Certified bond orders and spin densities of the cation of [5]dendralene in the Hubbard model

The neutral parent is C₁₀H₁₂, with the SMILES C=CC(=C)C(=C)C(=C)C=C. Its 10 carbons, numbered in that order, have one π orbital each, and the nine bonds are 1–2–3–4, 5–6, 7–8, 9–10, 3–5, 5–7 and 7–9. The Hamiltonian is H = −t Σ hᵢⱼ + U Σ nᵢ↑nᵢ↓, where hᵢⱼ = Σσ (c†ᵢσ cⱼσ + h.c.) hops along a bond. Here t = 1 and U = 1, so energies are in units of t.

Consider the lowest state of this finite lattice model with nine π electrons and total spin S = Sᶻ = 1/2, or the equal mixture if there are several. We bound its expectation values of 12 local operators X, such as h₁₂, Sᶻ₆, n₆↑n₆↓ and S₁·S₂. A bond's order is ⟨hᵢⱼ⟩/2.

Bounds are rounded outwards (lower ones down, upper ones up, after a tiny safety margin that can shift even round values). Ratios and percentages come from the printed numbers.

The Hückel levels are ±2.189, ±1.618, ±1, ±0.618 and ±0.457, so nine free electrons leave an open shell, with one in the orbital at −0.457. Atom by atom, the frontier orbital is (0.26, 0.12, −0.21, −0.45, 0.24, 0.53, −0.21, −0.45, 0.12, 0.26) at −0.457. A Lanczos vector of spin 1/2 over 52,920 determinants shows that the lowest doublet has ⟨H⟩ ≤ −9.5143, against −9.3184 for the best determinant found, a correlation energy of 0.1959. So that doublet's ⟨X⟩ lies between the least and greatest values over all moments that obey its ceiling on ⟨H⟩, make ⟨A†B⟩ a positive semidefinite matrix, and have ⟨A†Z⟩ = 0 for Z = Σnᵢ − 9 and the total Sᶻ − 1/2 and S⁺. They are also invariant under the symmetry (1↔10, 2↔9, 3↔7, 4↔8). A and B run over 1, cᵢσ, nᵢ, nᵢ↑nᵢ↓, cᵢ↑cᵢ↓ and the spins Sᵢ and the families below, together with adjoints, spin-rotated images and i ↔ j.

level | added | moments | ⟨H⟩ ≥ | room under the ceiling | room/correlation energy | seconds for all X
1 | nᵢ↓cᵢ↑ on the 10 atoms | 473 | −9.7235 | 0.2092 | 107% | 4.7
2 | Sᶻᵢcⱼ↑ + S⁻ᵢcⱼ↓ on the 9 bonds | 919 | −9.5981 | 0.0838 | 43% | 21
3 | Sᶻᵢcₖ↑ + S⁻ᵢcₖ↓ on the 11 pairs i, k two bonds apart | 1846 | −9.5714 | 0.0571 | 29% | 97
4 | stationarity conditions, ⟨[H, A†B]⟩ = 0, true of any eigenstate, for A and B of the form cᵢ↑ or nᵢ↓cᵢ↑ | 1973 | −9.5703 | 0.0560 | 29% | 150

Each end of each interval on ⟨X⟩ has its own verified certificate.

X | free electrons | level 1 | level 2 | level 3 | level 4 | symmetry-averaged trial state
h₁₂ | 1.750 | [1.27, 1.89] | [1.44, 1.84] | [1.497, 1.818] | [1.561, 1.773] | 1.712
h₂₃ | 0.875 | [0.50, 1.27] | [0.65, 1.15] | [0.685, 1.094] | [0.807, 0.965] | 0.862
h₃₄ | 1.461 | [1.05, 1.69] | [1.18, 1.58] | [1.237, 1.557] | [1.315, 1.477] | 1.431
h₃₅ | 0.856 | [0.46, 1.13] | [0.63, 1.05] | [0.672, 1.012] | [0.773, 0.907] | 0.852
h₅₆ | 1.423 | [0.84, 1.85] | [1.04, 1.71] | [1.110, 1.656] | [1.240, 1.569] | 1.388
h₁₂ − h₃₅ | 0.894 | [0.39, 1.21] | [0.56, 1.06] | [0.618, 1.023] | [0.728, 0.923] | 0.860
Sᶻ₂ | 0.007 | [−0.16, 0.18] | [−0.11, 0.12] | [−0.086, 0.100] | [−0.021, 0.036] | 0.003
Sᶻ₆ | 0.138 | [−0.22, 0.39] | [−0.09, 0.32] | [−0.042, 0.291] | [0.016, 0.230] | 0.164
n₂↑n₂↓ | 0.243 | [0.04, 0.34] | [0.106, 0.281] | [0.122, 0.267] | [0.156, 0.230] | 0.197
n₆↑n₆↓ | 0.112 | [−0.01, 0.37] | [0.01, 0.24] | [0.017, 0.201] | [0.044, 0.157] | 0.086
S₁·S₂ | −0.287 | [−0.57, 0.57] | [−0.44, −0.23] | [−0.423, −0.257] | [−0.396, −0.275] | −0.357
S₃·S₅ | −0.068 | [−0.54, 0.54] | [−0.183, −0.002] | [−0.141, −0.023] | [−0.132, −0.030] | −0.078

Level 1 proves that bond 1–2 has a higher order than 3–5. No level proves that the interaction lowers ⟨n₆↑n₆↓⟩ or that the interaction lowers ⟨S₁·S₂⟩, as in the trial state. Subtracting level 4's intervals of h₁₂ and h₃₅ would give [0.654, 1.000], 1.77 times as wide as bounding the difference itself. Stationarity narrows the intervals by 14% for S₃·S₅ up to 69% for Sᶻ₂.

A worse trial state raises the ceiling. At level 3 the interval for h₃₅ then grows like this:

ceiling raised by | room | interval | width/√room
0 | 0.0571 | [0.672, 1.012] | 1.4
0.06 | 0.1171 | [0.588, 1.074] | 1.4
0.2 | 0.2571 | [0.447, 1.165] | 1.4
0.9 | 0.9571 | [0.005, 1.353] | 1.4

From the first row to the third, the width goes as the room to the power 0.50, near the ½ expected if the least energy at fixed ⟨X⟩ is quadratic in ⟨X⟩.